Seven s and d bosons between the U(5), O(6) and SU(3) limits: the lowest L = 0 level

In the interacting boson model of a nucleus, seven bosons occupy one s and five d states. With n_d the number of d bosons, d̃_m = (−1)^m d_(−m) and T_k = [d† × d̃] coupled to rank k,
H = −Q·Q + 5 T₄·T₄, Q = d†s + s†d̃ − 0.8 (√7/2) T₂,
in units of the quadrupole strength. Bound E, the lowest energy with angular momentum L = 0.

After allowing for any numerical error, bounds are rounded outwards (lower ones down, upper ones up). Gaps come from the printed numbers.

Q = 0.2 Q′ + 0.8 Q″ mixes generators of O(6) and SU(3), so Q·Q = 0.2 Q′·Q′ + 0.8 Q″·Q″ − 0.28 T₂·T₂. In the labels σ of O(6) and τ of O(5), Q′·Q′ = σ(σ + 4) − τ(τ + 3), while Q″·Q″ = C/2 − 3L(L + 1)/8 with the SU(3) Casimir C = λ² + μ² + λμ + 3λ + 3μ, and T₂·T₂ = [4n_d(n_d + 5) − 4τ(τ + 3) + L(L + 1)]/14. Also T₄·T₄ = 18n_d(n_d + 5)/35 − [3τ(τ + 3) + L(L + 1)]/14. So at L = 0, H = f − 0.2 σ(σ + 4) − 0.4 C, with f = (464/35) n_d + (464/175) n_d² − (333/350) τ(τ + 3), and E is at least the sum of the parts' minima. This L allows τ = 0, 3, 6 with n_d = τ, τ + 2, …, and f is least at n_d = 0, τ = 0. With σ ≤ 7 and C ≤ 14·17 (at λ = 14, μ = 0), E ≥ 0 − 15.4 − 95.2 ≥ −110.60. The first two parts both conserve τ, and together are tridiagonal in n_d, since σ(σ + 4) = 7·11 − P†P with P = d̃·d̃ − s². At τ = 0 the diagonal is (−7, 27.72, 15199/175, 29819/175) and the off-diagonal −0.2·(√420, √560, √324), with no eigenvalue below −7.49. Next, τ = 3 has none below 33.36 and τ = 6 none below 108.21. So E ≥ −7.49 − 95.2 ≥ −102.69.

H is also a sum over 21 pairs, once one-body terms are shared among 6 partners. On the pair states (s², d²) of spin 0, (sd, d²) of spin 2 and d² of spin 4, the pair Hamiltonian, rounded so that its lowest eigenvalues can only fall, is [−1.6667, −4.4722; −4.4722, 18.0533], [−1.6867, 2.9934; 2.9934, 7.9161] and 1.7961, with lowest eigenvalues ≥ −2.6336, −2.5434 and 1.7961. So E ≥ 21·(−2.6336) ≥ −55.31. Fixing ⟨L·L⟩ = 0 gives −54.54. Subtracting the best squares of one-body operators first gains next to nothing, and gives −54.54.

The lowest L = 0 states of the three symmetry limits, and diagonalization (72 states), give upper bounds. The relaxations' moments are uncertified.
source | bound on E | ⟨n_d⟩ | ⟨n_d²⟩ | ⟨Q·Q⟩ | ⟨T₄·T₄⟩
U(5) vibrator | ≤ −34.99 | 0 | 0 | 35.00 | 0
O(6) γ-soft rotor | ≤ −27.18 | 2.63 | 9.00 | 84.08 | 11.38
SU(3) rotor | ≤ −5.67 | 4.31 | 20.36 | 105.04 | 19.87
diagonalization | ≤ −53.97 | 1.30 | 3.44 | 77.69 | 4.74
with squares (30 ms) | ≥ −54.54 | 1.64 | 3.86 | 81.85 | 5.46
pairs and L·L (30 ms) | ≥ −54.54 | 1.64 | 3.86 | 81.85 | 5.46
So −54.54 ≤ E ≤ −53.97, with the lower bound from the row with squares, whose own certificate isn't printed. Relative to the quadrupole energy 77.69, the gaps are 73% for the separate Casimirs, 63% for the tridiagonal bound, 0.73% for pairs with ⟨L·L⟩ fixed and 0.73% with squares.

Two lower bounds and the upper bound, for even L up to 8:
L | tridiagonal | with squares | E ≤
0 | −102.69 | −54.54 | −53.97
2 | −93.08 | −53.31 | −52.55
4 | −79.98 | −47.84 | −47.47
6 | −63.40 | −38.68 | −38.49
8 | −43.34 | −25.62 | −25.52
E(2) − E(0) lies between 0.66 and 1.99, and the ratio [E(4) − E(0)]/[E(2) − E(0)] between 3.36 and 9.85, which excludes a harmonic vibrator's 2 and a rigid rotor's 10/3.